The scattering parameter of the finite-range potential (1 − r²)²/√r in four dimensions, ℓ = 0, bounded by its Born series

In the continuum in four dimensions, H = −∇² + g v(r) (ħ = 1, mass ½), with v(r) = (1 − r²)²/√r for r < 1 and v = 0 beyond. At zero energy and ℓ = 0 the radial function R approaches 1 − a/r². How tightly do N Born terms confine a at g = 20 and g = −7.5, and what changes with ℓ = 1?

Bounds are rounded outwards (lower ones down, upper ones up), as is the limit on the eigenvalues x, but coefficients in formulas go to the nearest. Percentages, except shares of μ, come from the printed numbers.

Expand R = Σ(−g)ⁿfₙ from the free solution f₀ = 1. Later orders are bounded and solve −fₙ₊₁″ − 3fₙ₊₁′/r = v fₙ with fₙ₊₁′(1) = −2fₙ₊₁(1). Then a = m₀g − m₁g² + m₂g³ − …, with mₙ = fₙ₊₁(1).

v f₀ = 1/√r − 2r^(3/2) + r^(7/2)
f₁ = 32/231 − 4r^(3/2)/21 + 8r^(7/2)/77 − 4r^(11/2)/165
m₀ = 32/1155 ≈ 0.02770563
v f₁ = 32/(231√r) − 4r/21 − 64r^(3/2)/231 + 16r³/33 + 32r^(7/2)/231 − 488r⁵/1155 + 16r⁷/105 − 4r⁹/165
f₂ = 10496/800415 − 128r^(3/2)/4851 + 4r³/315 + 256r^(7/2)/17787 − 16r⁵/1155 − 128r^(11/2)/38115 + 488r⁷/72765 − 16r⁹/10395 + 4r¹¹/23595
m₁ = 20224/10405395 ≈ 0.001943607
m₂ ≈ 0.0001509598, m₃ ≈ 0.00001197829, m₄ ≈ 9.554752×10⁻⁷, m₅ ≈ 7.632123×10⁻⁸, m₆ ≈ 6.098645×10⁻⁹

These are moments of a positive measure μ on the eigenvalues x of the Birman–Schwinger kernel K = √v (−∇²)⁻¹ √v, and a = ∫ g dμ/(1 + gx). Here Tr K = 32/231 ≈ 0.13853 and Tr K² = 512/72765 ≈ 0.0070363, which exceeds each x², so 0 < x < 1/11.9. For g > −11.9, Jensen's inequality for dμ shows that (32g/1155)/(1 + 632g/9009) is below a for repulsion and above it for attraction. For x dμ it gives a ≤ 32g/1155 − 0.00194361g²/(1 + 0.0776699g). For (1 − 11.9x)dμ, whose mean is (m₁ − 11.9m₂)/(m₀ − 11.9m₁) ≈ 0.0321599, it gives a ≥ 0.00741409g/(1 + 0.0321599g) + 0.0202915g/(1 + 10g/119). With m₀m₂ − m₁² ≈ 4.0483×10⁻⁷, m₀m₃ − m₁m₂ ≈ 3.8460×10⁻⁸ and m₁m₃ − m₂² ≈ 4.9225×10⁻¹⁰, the two-point Gauss rule sharpens the first formula to (32g/1155 + 0.000688509g²)/(1 + 0.0950029g + 0.00121595g²). Decimals are shown rounded, while these formulas, the Born sums and the bounds use unrounded ones. The tables use such rules for N moments, fixing nodes at the ends of the range as needed (Radau, Lobatto), and gaps are relative to a as found by direct integration.

At g = 20 the series diverges, its radius being below m₀/m₁ ≈ 14.25:
N | Born sum | lower | upper | gap
1 | 0.5541 | 0.206 | 0.555 | 142%
2 | −0.2233 | 0.230 | 0.265 | 14%
3 | 0.9843 | 0.2416 | 0.2497 | 3.3%
4 | −0.9322 | 0.24495 | 0.2469 | 0.80%
5 | 2.125 | 0.24506 | 0.245231 | 0.070%
6 | −2.759 | 0.2451965 | 0.245217 | 0.0084%
7 | 5.047 | 0.24519716 | 0.24519810 | 0.00038%
Direct integration (uncertified) gives 0.24519798, so the upper bound has 87% of the slack at N = 4.

At g = −7.5 the sector has no bound state, since 7.5 < 11.9:
N | Born sum | lower | upper | gap
1 | −0.2078 | −0.562 | −0.207 | 75%
2 | −0.3171 | −0.504 | −0.438 | 14%
3 | −0.3808 | −0.4849 | −0.4696 | 3.2%
4 | −0.4187 | −0.4788 | −0.47506 | 0.79%
5 | −0.4414 | −0.47558 | −0.475270 | 0.065%
6 | −0.4550 | −0.475304 | −0.47528371 | 0.0043%
Direct integration (uncertified) gives −0.47528400, so the four-term sum misses by 12% and the Gauss rule by 0.047%.

With ℓ = 1, R approaches r − a/r³, R/r = Σ(−g)ⁿfₙ, f₀ = 1 and −fₙ₊₁″ − 5fₙ₊₁′/r = v fₙ with fₙ₊₁′(1) = −4fₙ₊₁(1):
v f₀ = 1/√r − 2r^(3/2) + r^(7/2)
f₁ = 16/231 − 4r^(3/2)/33 + 8r^(7/2)/105 − 4r^(11/2)/209
m₀ = 16/3135 ≈ 0.005103668
v f₁ = 16/(231√r) − 4r/33 − 32r^(3/2)/231 + 368r³/1155 + 16r^(7/2)/231 − 584r⁵/1995 + 2512r⁷/21945 − 4r⁹/209
f₂ = 221824/76039425 − 64r^(3/2)/7623 + 4r³/693 + 128r^(7/2)/24255 − 368r⁵/51975 − 64r^(11/2)/48279 + 584r⁷/153615 − 2512r⁹/2567565 + 4r¹¹/34485
m₁ = 2944/28243215 ≈ 0.0001042374
m₂ ≈ 2.667787×10⁻⁶, m₃ ≈ 7.302912×10⁻⁸
Now Tr K = 16/231 ≈ 0.069264 and Tr K² = 1024/987525 ≈ 0.0010369, so 0 < x < 1/31. For g > −31, 0.00290990g/(1 + 0.0115024g) + 0.00219376g/(1 + g/31) ≤ a ≤ 16g/3135 − (2944g²/28243215)/(1 + 0.0255934g). At g = 20 that is 0.07398 ≤ a ≤ 0.07450, around the integrated 0.074223, a gap of 0.70% instead of 3.3%. The Gauss rule (16g/3135 + 0.0000713864g²)/(1 + 0.0344113g + 0.000180097g²) gives a ≥ 0.074209. Numerically, the largest x is 1/35.11 instead of 1/12.51, and its share of μ 60% instead of 84%.